Lowest energy at 2 flux quanta per cell in a hexagonal lattice with plane group p3m1

A spinless charge in the infinite plane has H = (−i∇ − A)² + V, with

V = −0.05 C₁ − 0.05 C₂
C₁ = cos x + cos y + cos(x − y)
C₂ = sin x − sin y − sin(x − y)

The coordinates are the phases bᵢ·r of the cell's reciprocal basis, so ∇² = ∂x² + ∂x∂y + ∂y², with energies in units of ħ²b₁²/2m. Reciprocal vectors G = (h, j) have integer entries, and |G|² = h² + hj + j². Lengths are in units of 1/b₁. The field B = curl A is uniform, and B times the cell's area is 2π × 2. Bound the bottom E₀ of the spectrum.

Bounds are rounded outwards (lower ones down, upper ones up) unless marked ≈, and the factors exp(−X/2) and √(1 − exp(−X)) below are rounded up. Percentages come from the printed numbers.

The cell's area is 4π²/√0.75, so B ≈ 0.27566445, and without V the Landau levels are (2n + 1)B. Term by term V ≥ −(0.05×3 + 0.05×3) = −0.3, and subdividing the cell proves V ≥ v = −0.151. Hence E₀ ≥ B + v ≥ 0.1246. By the diamagnetic inequality, E₀ is also at least its value with no field, which plane waves put above −0.0072. To mix the two, let K = (−i∇ − A)² ≥ B and write H = 0.9K + (0.1K + V). The bracket is at least the bottom of −0.1∇² + V, which plane waves put above −0.0484. So E₀ ≥ 0.9B − 0.0484 ≥ 0.1996, better than either.

Let P project on the lowest Landau level. It turns a wave exp(iG·r) into exp(−X/2) times a unitary, with X = |G|²/2B. These are the waves of V and V²:

wave | G² | sum of coefficients' sizes ≤ | X | exp(−X/2) ≤
C₁ | 1 | 3 | 1.814 | 0.404
C₂ | 1 | 3 | 1.814 | 0.404
C₃ = cos(2x − y) + cos(x − 2y) + cos(x + y) | 3 | 3 | 5.44 | 0.066
C₅ = sin 2x − sin 2y − sin(2x − 2y) | 4 | 3 | 7.26 | 0.027

So ‖PVP‖ ≤ 0.15×0.404 + 0.15×0.404 = 0.1212. Each wave leaks out of the level with amplitude √(1 − exp(−X)), so the squared coupling to higher levels is at most (0.15×0.915 + 0.15×0.915)² ≤ 0.0754. It's also at most ‖PV²P‖, and
V² = 0.0075 − 0.005 C₂ + 0.005 C₃ + 0.0025 C₅
makes that at most 0.0075 + 0.015×0.404 + 0.015×0.066 + 0.0075×0.027 ≤ 0.0148. The two blocks of H are at least B − 0.1212 ≥ 0.15446 and 3B + v ≥ 0.67599. The 2×2 matrix with that diagonal and squared coupling 0.0148 gives E₀ ≥ 0.1274, which is no improvement. From above, the level's Gaussian state damps each wave by exp(−X). Centred at (0, 0)π, where C₁ ≈ 3.00 and C₂ ≈ 0, it gives E₀ ≤ 0.2513.

The unitaries for (1, 0) and (0, 1) commute up to exp(±2πi × 1/2), so they reduce to 2×2 clock and shift matrices, times phases exp(iθ₁) and exp(iθ₂). Now let P keep N levels. At each θ, Ritz's method gives an upper bound. Any E < (2N + 1)B + v is a lower one if no eigenvalue falls below it on subtracting [PV²P − (PVP)²]/[(2N + 1)B + v − E] (Schur). The best state's energy is stationary in θ, so a grid of half-spacing δ misses it by at most ½Σ|V(G)|(|h| + |j|)²δ² ≈ 0.212δ², an allowance that the lower bounds include.

N | (2N + 1)B + v | E₀ ≥ | E₀ ≤ | width/(B − E₀) | allowance for θ | time
1 | 0.68 | 0.2212 | 0.2279 | 13% | 0.00018 | 0.2 s
2 | 1.23 | 0.2243 | 0.2269 | 5.2% | 2.0×10⁻⁵ | 0.3 s
4 | 2.33 | 0.2256 | 0.2268 | 2.4% | 2.0×10⁻⁵ | 0.3 s
8 | 4.54 | 0.2257342 | 0.2257371 | 0.0058% | 2.2×10⁻⁶ | 0.4 s

So 0.2257342 ≤ E₀ ≤ 0.2257371, and the lattice lowers the energy by between 0.0499273 and 0.0499303. The lowest level's upper bound alone finds 96% of the proved 0.0499273. At other fields:

flux quanta | B | E₀ | B − E₀
0 | 0 | [−0.0072, −0.0071] | [0.0071, 0.0072]
1 | 0.13783 | [0.1014, 0.1016] | [0.0362, 0.0365]
2 | 0.27566445 | [0.2257342, 0.2257371] | [0.0499273, 0.0499303]
4 | 0.55133 | [0.4818, 0.4820] | [0.0693, 0.0696]